Weighted clusters for the spin-1 Heisenberg model in a field on a modulated checkerboard lattice, J = (1, 0.8, 0.4), h = 1.2

Spins 1 sit on an infinite checkerboard lattice with a periodic pattern of couplings. Its 2D cell has two sites (A1, A2), and A2(−1,−1) is A2 shifted by (−1,−1) cells. Each cell's six bonds form three symmetry classes:
class 1, J₁ = 1: A1–A2, A1–A2(−1,−1) (making chains)
class 2, J₂ = 0.8: A1–A1(0,1), A2–A2(1,0) (making chains)
class 3, J₃ = 0.4: A1–A2(−1,0), A1–A2(0,−1) (making chains)
H = Σ J Sᵢ·Sⱼ − h Σ Sᶻᵢ counts each bond once, with h = 1.2 and ħ = 1. Bound the ground-state energy per site, e.

Bounds are rounded outwards (lower ones down, upper ones up). Unless stated otherwise, gaps and percentages come from the printed numbers.

Let c₁, c₂, c₃ be the means of ⟨S·S⟩ over each class and m that of ⟨Sᶻ⟩ over the sites. Then e = c₁ + 0.8 c₂ + 0.4 c₃ − 1.2 m. Let each bond take the field (3/11)|J| from each end. One bond has S·S = −2, −1, 1 at total spin 0, 1, 2, and its lowest levels there are −2, −14/11, 5/11 in class 1; −1.6, −56/55, 4/11 in class 2; −0.8, −28/55, 2/11 in class 3. Term by term, e ≥ −2 − 1.6 − 0.8 = −4.4000.

Any state bounds e from above. These repeat a unit along the given cell vectors, perhaps with commuting or disjoint gates on top, so that interval arithmetic can evaluate them on the infinite lattice.
optimized unit | repeated by | e ≤
four unentangled spins | (1,1) (1,−1) | −1.5 + 10⁻⁶
four spins with 12 commuting gates exp(−iθSᶻSᶻ), one a bond, in local axes | (1,1) (1,−1) | −1.7583
one 8-site cluster | (2,0) (0,2) | −1.7038
one 8-site cluster joined by two 3-site gates | (2,0) (0,2) | −1.7860

For Anderson's cluster bound, spread one cell's total couplings, 2 for c₁, 1.6 for c₂, 0.8 for c₃ and −2.4 for m, over the matching terms in a cluster, to make an operator W. Averaged over its symmetry copies, ⟨W⟩ = 2e in the ground state, so e ≥ λ/2 for its lowest eigenvalue λ. The weights can be tuned, and other terms added with weights that cancel over equivalent places, since neither changes that average. These are five of 33 clusters tried with tuned weights, each the best trade-off of bound and simplicity in its size range, except II, picked as a weaker contrast:
I, a triangle with one of its ten neighbours: A1, A2, A2(−1,0), A1(1,1)
II, a tetrahedron: A1, A2, A1(0,1), A2(−1,0)
III, A1 with four of its six neighbours: A1, A2, A2(−1,−1), A1(0,1), A1(0,−1)
IV, A1 with its six neighbours: A1, A2(−1,0), A2(0,−1), A2, A2(−1,−1), A1(0,1), A1(0,−1)
V, a class-3 bond with six of its eight neighbours: A1, A2(−1,0), A2, A1(0,1), A1(−1,0), A2(−1,−1), A1(0,−1), A2(−2,0)

The table has certified lower bounds on e, with the number of free weights in brackets. The gap is from a row's best bound to the best trial state's energy, relative to that energy's magnitude, 1.7860.
cluster | sites | bonds by class | equal weights | tuned weights | added one- and two-site terms | added three-site terms | gap | seconds
I | 4 | 2+1+1 | −2.6487 | −2.1896 (4) | −2.1555 (16) | −2.1476 (20) | 20% | 0.4
II | 4 | 2+2+2 | −2.3170 | none free | none free | none free | 30% | 0.2
III | 5 | 2+2+2 | −2.5769 | −1.9584 (2) | −1.9466 (7) | none free | 9.0% | 0.6
IV | 7 | 4+4+4 | −2.2146 | −1.9392 (6) | −1.9256 (28) | −1.9158 (70) | 7.3% | 16
V | 8 | 4+4+5 | −2.4663 | −1.9190 (8) | −1.9044 (45) | not run | 6.6% | 6
On V, tuned weights close 80% of the gap from −2.4663 and added one- and two-site terms 2.1%.

Number the sites of V from 1 to 8. Each row's terms share its weight evenly.
for | terms | equal weight | mean in a ground state of that W | tuned weight
c₁ | 1–3, 2–4 | 1 | −1.232 | 1.086
c₁ | 1–6, 2–5 | 1 | −1.399 | 0.914
c₂ | 1–4, 2–3 | 0.8 | −1.072 | 0.899
c₂ | 1–7, 2–8 | 0.8 | −1.189 | 0.701
c₃ | 1–2 | 0.16 | 0.684 | 0.026
c₃ | 3–4 | 0.16 | 0.991 | 0.408
c₃ | 5–6 | 0.16 | 0.772 | 0.019
c₃ | 5–8, 6–7 | 0.32 | 0.988 | 0.347
m | 1, 2 | −0.6 | −0.718 | −1.298
m | 3, 4 | −0.6 | 0.891 | −0.632
m | 5, 6 | −0.6 | 0.883 | −0.275
m | 7, 8 | −0.6 | 0.944 | −0.195
Equal weights let m be −0.718 on site 1 but 0.944 on the equivalent site 7. Tuning gives these two terms the weights −0.65 and −0.098, and both means become 0.145 in a mixture of the tuned W's lowest states. For total Sᶻ = −3, −2, −1, 0, 1, W's lowest levels are −3.7693, −3.8234, −3.8385, −3.8277, −3.8380, and no other sector goes below the least of them. With these rounded weights, interval Cholesky factorization proves W ≥ −3.8385, so e ≥ −1.9193. The table's −1.9190 comes from a separate certificate, with the weights tuned to seven decimals.

That optimum still tells apart operators that the lattice makes equivalent. Added terms equalize the sets (a), (b) and (c) in turn, each the best of up to four tried, using ten of the 37 further free weights.
set | added terms | mean just before its turn | weight
(a) | (Sᶻ₁)²(Sᶻ₂)² | 0.362 | 0.197
(a) | (Sᶻ₃)²(Sᶻ₄)² | 0.279 | −0.109
(a) | (Sᶻ₅)²(Sᶻ₆)² | 0.262 | −0.025
(a) | (Sᶻ₅)²(Sᶻ₈)², (Sᶻ₆)²(Sᶻ₇)² | 0.234 | −0.063
(b) | SˣSˣ + SʸSʸ on 1–2 | 0.724 | −0.117
(b) | SˣSˣ + SʸSʸ on 3–4 | 0.807 | 0.05
(b) | SˣSˣ + SʸSʸ on 5–6 | 0.831 | 0.021
(b) | SˣSˣ + SʸSʸ on 5–8, 6–7 | 0.862 | 0.046
(c) | Sᶻ₁(Sᶻ₂)², (Sᶻ₁)²Sᶻ₂ | 0.116 | 0.065
(c) | Sᶻ₃(Sᶻ₄)², (Sᶻ₃)²Sᶻ₄ | 0.081 | 0.025
(c) | Sᶻ₅(Sᶻ₆)², (Sᶻ₅)²Sᶻ₆ | 0.010 | −0.062
(c) | Sᶻ₅(Sᶻ₈)², Sᶻ₆(Sᶻ₇)² | 0.032 | −0.015
(c) | (Sᶻ₆)²Sᶻ₇, (Sᶻ₅)²Sᶻ₈ | 0.042 | −0.013
The twelve earlier weights are now 1.08, 0.92, 0.902, 0.698, 0.123, 0.398, −0.021, 0.3, −1.397, −0.627, −0.208, −0.168. With this rounding, W ≥ −3.8124, so e ≥ −1.9062, a gain of 0.0131. With unrounded weights, the three steps bring 62%, 17% and 21% of the gain. The table's −1.9044 comes from a separate certificate, with all 45 free weights tuned to seven decimals.

The best lower bound is the table's entry for V with added one- and two-site terms, whose certificate isn't printed. So −1.9044 ≤ e ≤ −1.7860, which is 0.2860 to 0.4044 below the unentangled state's −1.5. Diagonalizing 10 sites with periods (2,−1) (1,2) gives an uncertified −1.4125, which the upper bound rules out for the infinite lattice.
uncertified mean | optimum of cluster V | best trial state | difference × coefficient in e
c₁ | −1.2342 | −1.1841 | 0.0501
c₂ | −1.0616 | −0.9746 | 0.0696
c₃ | 0.8346 | 0.8559 | 0.0085
m | 0.1290 | 0.1373 | −0.0100
The last column adds up to 0.1182, which differs from cluster V's gap of 0.1184 owing to rounding.

Retuning cluster IV, without added terms, at other values of h gives these bounds, beside its uncertified means:
h | e ≥ | c₁ | c₂ | c₃ | m
0.45 | −1.8677 | −1.30 | −1.17 | 0.98 | 0.05
0.7 | −1.8837 | −1.29 | −1.15 | 0.97 | 0.08
0.95 | −1.9074 | −1.28 | −1.13 | 0.96 | 0.11
1.45 | −1.9768 | −1.24 | −1.09 | 0.94 | 0.16
1.7 | −2.0215 | −1.21 | −1.06 | 0.93 | 0.19
2.2 | −2.1348 | −1.13 | −0.99 | 0.92 | 0.26
Used as a trial state at another h, the original ground state has energy e + (−m)(h − 1.2), which can't be below that row's bound. Since e ≤ −1.7860, h = 2.2 gives m ≤ (−2.1348 + 1.7860)/(−1) ≤ 0.349 and h = 0.45 gives m ≥ (−1.8677 + 1.7860)/0.75 ≥ −0.109.